Moment hierarchy for the spin-1/2 Heisenberg model on the Cairo pentagonal lattice with centred pentagons, J = (1, 0.2, 0.5, 0.8, 0.5)

Spins 1/2 sit on the infinite Cairo pentagonal lattice with centred pentagons. Its 2D cell has ten sites (A1, A2, B1 to B4, C1 to C4), and B3(0,−1) is B3 shifted by (0,−1) cells. Each cell's 30 bonds form five symmetry classes:
class 1, J₁ = 1: A1–B1, A1–B2, A1–B3(0,−1), A1–B4, A2–B1(1,1), A2–B2(1,0), A2–B3, A2–B4 (making a connected net)
class 2, J₂ = 0.2: B1–B4(−1,0), B2–B3 (making dimers)
class 3, J₃ = 0.5: A1–C1, A1–C2, A1–C3, A1–C4, A2–C1, A2–C2(0,1), A2–C3(1,1), A2–C4(1,0) (spokes, making a connected net)
class 4, J₄ = 0.8: B1–C3, B2–C4, B3–C2(0,1), B4–C1 (spokes, making dimers)
class 5, J₅ = 0.5: B1–C2(−1,0), B1–C4, B2–C1, B2–C3(0,1), B3–C1, B3–C3(0,1), B4–C2, B4–C4(1,0) (spokes, making squares)
H = Σ J Sᵢ·Sⱼ counts each bond once, with ħ = 1. Bound the ground-state energy per site, e.

Bounds and proved ranges are rounded outwards (lower ends down, upper ends up). Gaps and percentages come from the printed numbers.

Let c₁, c₂, c₃, c₄, c₅ be the means of ⟨S·S⟩ over each class. Then e = 0.8 c₁ + 0.04 c₂ + 0.4 c₃ + 0.32 c₄ + 0.4 c₅. Squares give a first bound. Their four-spin terms cancel by S×S = iS, and an unbonded pair is given its extreme S·S.
Let S be A1's spin, and L₁ the sum over B1, B2, B3(0,−1), B4 and L₃ the sum over C1, C2, C3, C4. For U = −3.35 S − 0.5 L₁ − 0.31 L₃ + iS×(L₁ + 0.62 L₃) and V = 1.68 + S·(L₁ + 0.62 L₃),
  0 ≤ U†·U + V² = 11.239275 + 11.41 S·L₁ + 7.5454 S·L₃ + L₁² + 1.24 L₁·L₃ + 0.3844 L₃².
On average S·L₁ = 4c₁, S·L₃ = 4c₃, L₁² ≤ 6, L₁·L₃ ≤ 2 + 4c₄ + 4c₅ and L₃² ≤ 6, so 45.64 c₁ + 30.1816 c₃ + 4.96 c₄ + 4.96 c₅ ≥ −22.025675.
Let S be B1's spin, and L₁ the sum over A1, A2(−1,−1), L₂ the spin of B4(−1,0), L₄ the spin of C3 and L₅ the sum over C2(−1,0), C4. For U = −2.28 S − 0.47 L₁ − 0.06 L₂ − 0.5 L₄ − 0.27 L₅ + iS×(0.94 L₁ + 0.11 L₂ + L₄ + 0.54 L₅) and V = 1.14 + S·(0.94 L₁ + 0.11 L₂ + L₄ + 0.54 L₅),
  0 ≤ U†·U + V² = 5.1984 + 6.8056 S·L₁ + 1.0007 S·L₂ + 7.12 S·L₄ + 4.3416 S·L₅ + 0.8836 L₁² + 0.2115 L₁·L₂ + 1.88 L₁·L₄ + 1.0152 L₁·L₅ + 0.012675 L₂² + 0.225 L₂·L₄ + 0.1215 L₂·L₅ + L₄² + 1.08 L₄·L₅ + 0.2916 L₅².
On average S·L₁ = 2c₁, S·L₂ = c₂, S·L₄ = c₄, S·L₅ = 2c₅, L₁² ≤ 2, L₁·L₂ ≤ 0.5, L₁·L₄ = 2c₃, L₁·L₅ ≤ 0.5 + 2c₃, L₂² = 0.75, L₂·L₄ ≤ 0.25, L₂·L₅ = 2c₅, L₄² = 0.75, L₄·L₅ ≤ 0.5 and L₅² ≤ 2, so 13.6112 c₁ + 1.0007 c₂ + 5.7904 c₃ + 7.12 c₄ + 8.9262 c₅ ≥ −304573/32000.
Multiplying by 0.005207 and 0.04132 and adding gives e ≥ −0.50797 + R, with the remainder R = −0.00007 c₁ − 0.00135 c₂ + 0.00359 c₃ − 0.00003 c₄ + 0.00535 c₅ (rounded away from zero). Since c₁ ≤ 1/4, c₂ ≤ 1/4, c₃ ≥ −3/4, c₄ ≤ 1/4 and c₅ ≥ −3/4, R ≥ −0.00707. So e ≥ −0.5151.

Any state bounds e from above. These repeat a unit along the given cell vectors, perhaps with commuting or disjoint gates on top, so that interval arithmetic can evaluate them on the infinite lattice.
optimized unit | repeated by | e ≤
ten unentangled spins | (1,0) (0,1) | −0.2705
ten spins with 30 commuting gates exp(−iθSᶻSᶻ), one a bond, in local axes | (1,0) (0,1) | −0.3874
one 10-site cluster | (1,0) (0,1) | −0.3719
one 10-site cluster joined by two 4-site gates | (1,0) (0,1) | −0.3995

The matrix ⟨P†Q⟩ over any list of operators is positive semidefinite in every state. A ground state averaged over symmetries keeps its energy, so entries can be equated under translations and 8 point operations, and many vanish or coincide by spin symmetries and time reversal. Optimizing over the remaining entries, or moments, is a semidefinite program, whose dual certificate is verified in interval arithmetic. Lists are centred on A1, B1 and C1, with 1 included, and reach is the sum of an operator's sites' distances from the centre, in bonds. For example, with A1, B1, C1 as sites 0 to 2, the matrix's real part, summed over components, includes
P \ Q | S₀ | S₁ | S₂ | iS₀×S₁ | iS₀×S₂
S₀ | 3/4 | c₁ | c₃ | −c₁ | −c₃
S₁ | c₁ | 3/4 | ⟨S₁·S₂⟩ | c₁ | 0
S₂ | c₃ | ⟨S₁·S₂⟩ | 3/4 | 0 | c₃
iS₀×S₁ | −c₁ | c₁ | 0 | 3/8 − (1/2)c₁ | (1/2)⟨S₁·S₂⟩
iS₀×S₂ | −c₃ | 0 | c₃ | (1/2)⟨S₁·S₂⟩ | 3/8 − (1/2)c₃

rung | operators added (how many at each centre) | moments | e ≥ | relative gap to −0.3995 | uncertified c₁, c₂, c₃, c₄, c₅ | seconds
1 | Sᵢ to reach 1 (9+7+6) | 16 | −0.8117 | 103% | −0.71, 0.75, 0.60, −0.71, −0.71 | <0.1
2 | Sᵢ to reach 2 (21+20+20) | 50 | −0.8117 | 103% | −0.71, 0.75, 0.60, −0.71, −0.71 | <0.1
3 | Sᵢ·Sⱼ on bonds to reach 2 (16+12+10) | 89 | −0.5359 | 34% | −0.41, −0.03, −0.03, −0.25, −0.28 | <0.1
4 | Sᵢ×Sⱼ on bonds to reach 3 (36+31+29) | 414 | −0.4530 | 13% | −0.33, 0.12, 0.06, −0.36, −0.27 | 0.2
5 | rank-2 SᵢSⱼ on bonds to reach 2 (16+12+10) | 414 | −0.4530 | 13% | −0.33, 0.12, 0.06, −0.36, −0.27 | 0.2
6 | products of spins two steps apart to reach 2 (96+66+57) | 1194 | −0.4397 | 10% | −0.32, 0.09, 0.05, −0.35, −0.25 | 1
7 | three-spin products to reach 2 (112+60+40) | 1194 | −0.4324 | 8.2% | −0.32, 0.09, 0.07, −0.33, −0.25 | 2
8 | Sᵢ to reach 3 (41+39+40); Sᵢ·Sⱼ on bonds to reach 3 (36+31+29); Sᵢ×Sⱼ on bonds to reach 4 (48+44+43); rank-2 SᵢSⱼ on bonds to reach 3 (36+31+29); three-spin products to reach 3 (224+160+136) | 4344 | −0.4255 | 6.5% | −0.32, 0.10, 0.09, −0.33, −0.25 | 25
Rank 2 is the symmetric traceless part of the tensor product, and pairs two steps apart get all three products. Three-spin products live on connected triples, as Sᵢ(Sⱼ·Sₖ) and Sᵢ·(Sⱼ×Sₖ). The levels of a four-arm star require 4c₁ ≥ −1.5, but rungs 1, 2 and 3 have −2.84, −2.84 and −1.64. Rung 4 has −1.32.

Starting from rung 7's −0.4324, each group of operators is either dropped or extended by one shell, and the extensions' gains were used to choose rung 8:
operators | e ≥ if dropped | next reach (how many) | moments | e ≥ if extended
Sᵢ | −0.4404 | 3 (41+39+40) | 1866 | −0.4312
Sᵢ·Sⱼ on bonds | −0.4324 | 3 (36+31+29) | 1462 | −0.4318
Sᵢ×Sⱼ on bonds | −0.4403 | 4 (48+44+43) | 1668 | −0.4317
rank-2 SᵢSⱼ on bonds | −0.4324 | 3 (36+31+29) | 1462 | −0.4324
products of spins two steps apart | −0.4357 | 3 (168+144+141) | 2538 | −0.4307
three-spin products | −0.4397 | 3 (224+160+136) | 2772 | −0.4264
Of the extensions that were run, that of three-spin products gains most, 0.006 or 18% of that rung's gap. Adding Sᵢ·Sⱼ on bonds gained 0.2758 at first, but none of that is lost by dropping them now.

Rung 8 raises the −0.5151 worked out above to −0.4255, with a separate certificate that isn't printed. So −0.4255 ≤ e ≤ −0.3995, which is 0.1290 to 0.1550 below the unentangled state's −0.2705. Diagonalizing 20 sites with periods (1,1) (1,−1) gives an uncertified −0.4195. Minimizing and maximizing a mean under rung 7 and e ≤ −0.3995 bounds it too.
symmetry-averaged mean | rung 8, uncertified | best trial state | proved range
c₁ | −0.323 | −0.329 | −0.366 to −0.154
c₂ | 0.102 | 0.136 | −0.245 to 0.244
c₃ | 0.091 | 0.198 | not run
c₄ | −0.334 | −0.393 | not run
c₅ | −0.251 | −0.238 | −0.380 to −0.099
S·S on A1–B3 (2 steps) | −0.090 | not run | −0.288 to 0.156
S·S on A1–C1(0,−1) (2 steps) | 0.116 | not run | −0.151 to 0.242
S·S on A1–C1(−1,0) (3 steps) | 0.042 | not run | ≥ −0.339
S·S on A1–B1(0,1) (3 steps) | −0.144 | not run | not run
S·S on A1–B1(0,−1) (4 steps) | −0.063 | not run | not run

At other values of the spin S, rung 7 and a state with commuting gates, its repeating unit and angles chosen afresh for each row, give these bounds, beside the rung's uncertified means, all divided by S²:
S | e/S² ≥ | e/S² ≤ | relative gap | c₁ | c₂ | c₃ | c₄ | c₅ | S·S on A1–B3
1 | −1.3983 | −1.3026 | 7.3% | −1.11 | 0.66 | 0.50 | −1.10 | −0.96 | −0.59
3/2 | −1.2882 | −1.2258 | 5.1% | −1.06 | 0.78 | 0.61 | −1.04 | −0.95 | −0.72
2 | −1.2346 | −1.1886 | 3.9% | −1.04 | 0.84 | 0.66 | −1.01 | −0.95 | −0.78
5/2 | −1.2031 | −1.1668 | 3.1% | −1.02 | 0.88 | 0.69 | −1.00 | −0.95 | −0.82
3 | −1.1824 | −1.1523 | 2.6% | −1.01 | 0.90 | 0.71 | −0.99 | −0.95 | −0.84